The monomer–dimer gas on the body-centred cubic lattice with two types of bond

The infinite body-centred cubic lattice has a site at each integer (r₁,r₂,r₃). Sites that differ by (1,0,0) or (0,1,0) share a bond of type 1, and those that differ by (0,0,1) or (1,1,1) share a bond of type 2. Dimers cover bonds, no two sharing a site, with activity 3z on type 1 and z on type 2, where z = 2. Bound the pressure p = lim (ln Z)/N per site.

Bounds are rounded outwards (lower ones down, upper ones up), and the gaps between them come from the printed numbers.

By Heilmann–Lieb the matching polynomial's roots are real, with squares x ≤ 4×15 = 60, as a path continues along bonds of total weight at most 15. So p is the mean of g(x) = ½ ln(1 + 2x), whose derivatives alternate in sign. By Godsil, ⟨xᵏ⟩ counts closed walks of length 2k on the tree of self-avoiding paths, each outward step weighted by its activity over z.

From any site, the paths of 1, 2, … steps weigh 16, 216, 2928, 38296, 503696, and the closed walks of 2, 4, … steps 16, 16² + 4×3×13 + 4×15 = 472, 16³ + 2×16×216 + 4×3×13² + 4×15² + 2928 = 16864, then 662840 and 27587296.
With twelve rings of 4 bonds per cell, of total weight 172, the mean first departs from that on the tree of all non-reversing paths at k = 4: 664216 − 8×172 = 662840.

For k = 0, 1, …, the moments mₖ = ⟨xᵏ⟩ begin 1, 16, 472, 16864, 662840, 27587296, 1192806208, 52996473728. The means of (60 − x)xᵏ begin 44, 488, 11456, 349000, 12183104, 462431552.

A Gauss, Radau or Lobatto rule replaces the spectrum by a few weighted nodes with the same moments up to order K, fixing none, one or both ends of x's range as nodes. The others are the roots of a polynomial that is orthogonal under the weight which vanishes at those ends. The rule integrates a Hermite interpolant of g, whose remainder has one sign, so rules with a node at 0 give lower bounds and the others upper bounds.
K = 1: Lobatto gives (11/15) g(0) + (4/15) g(60), so p ≥ 0.639.
   Gauss gives g(16), so p ≤ 1.749.
K = 2: Radau gives (27/59) g(0) + (32/59) g(59/2), so p ≥ 1.110.
   Radau gives (242/269) g(122/11) + (27/269) g(60) ≈ 1.414 + 0.241, so p ≤ 1.655.
K = 3: Lobatto gives (277/716) g(0) + 0.5691 g(1432/61) + (49/1114) g(60) ≈ 0 + 1.101 + 0.105, so p ≥ 1.206.
   Gauss, from the roots of 9x² − 388x + 1960, gives 0.6768 g(5.844) + 0.3232 g(37.27) ≈ 0.860 + 0.699, so p ≤ 1.559.
K = 4: Radau, from the roots of 735x² − 41338x + 444781, gives 0.2929 g(0) + 0.49604 g(14.496) + 0.21103 g(41.75) ≈ 0 + 0.843 + 0.468, so p ≥ 1.311.
   Radau, from the roots of 8310x² − 305171x + 1221002, gives 0.6061 g(4.570) + 0.3736 g(32.15) + 0.02032 g(60) ≈ 0.702 + 0.781 + 0.049, so p ≤ 1.532.
K = 5: Lobatto, from the roots of 610501x² − 30425168x + 277634991, gives 0.2619 g(0) + 0.47020 g(12.03) + 0.25826 g(37.81) + 0.0096669 g(60) ≈ 0 + 0.757 + 0.560 + 0.023, so p ≥ 1.340.
   Gauss, from the roots of 4203x³ − 292224x² + 4950665x − 12160304, gives 0.48907 g(2.947) + 0.36437 g(22.04) + 0.14656 g(44.54) ≈ 0.472 + 0.694 + 0.330, so p ≤ 1.496.

Gaps are relative to the last row's midpoint, p ≈ 1.43.
K | p ≥ | p ≤ | gap/p
6 | 1.378 | 1.485 | 7.5%
7 | 1.389 | 1.468 | 5.5%
8 | 1.406 | 1.463 | 4.0%
9 | 1.411 | 1.454 | 3.0%
These rules and 9 exact moments took 1 s. The Mayer series begins 16 − 472 + 67456/3 − 1325680 ≈ −1.304×10⁶, with growing terms. At K = 8, knowing only x ≤ 120 gives p ≤ 1.466, and having no ceiling p ≤ 1.468, which multiply the gap by 1.1 and 1.1.

The covered share of the sites is ρ = ⟨zx/(1 + zx)⟩. Its derivatives in x alternate too, and the rules without the top node are Padé approximants. These are the first few.
ρ ≤ 16z/(1 + 16z) ≤ 0.9697
ρ ≥ 32z/(2 + 59z) ≥ 0.5333
ρ ≤ (144z + 1960z²)/(9 + 388z + 1960z²) ≤ 0.9424
ρ ≥ (11760z + 314488z²)/(735 + 41338z + 444781z²) ≥ 0.6880
ρ ≤ (67248z + 2691768z² + 12160304z³)/(4203 + 292224z + 4950665z² + 12160304z³) ≤ 0.9194
K = 9 gives 0.801 ≤ ρ ≤ 0.887. The Bethe approximation, which ignores rings, gives p ≈ 1.4319, and that is not excluded by the bounds.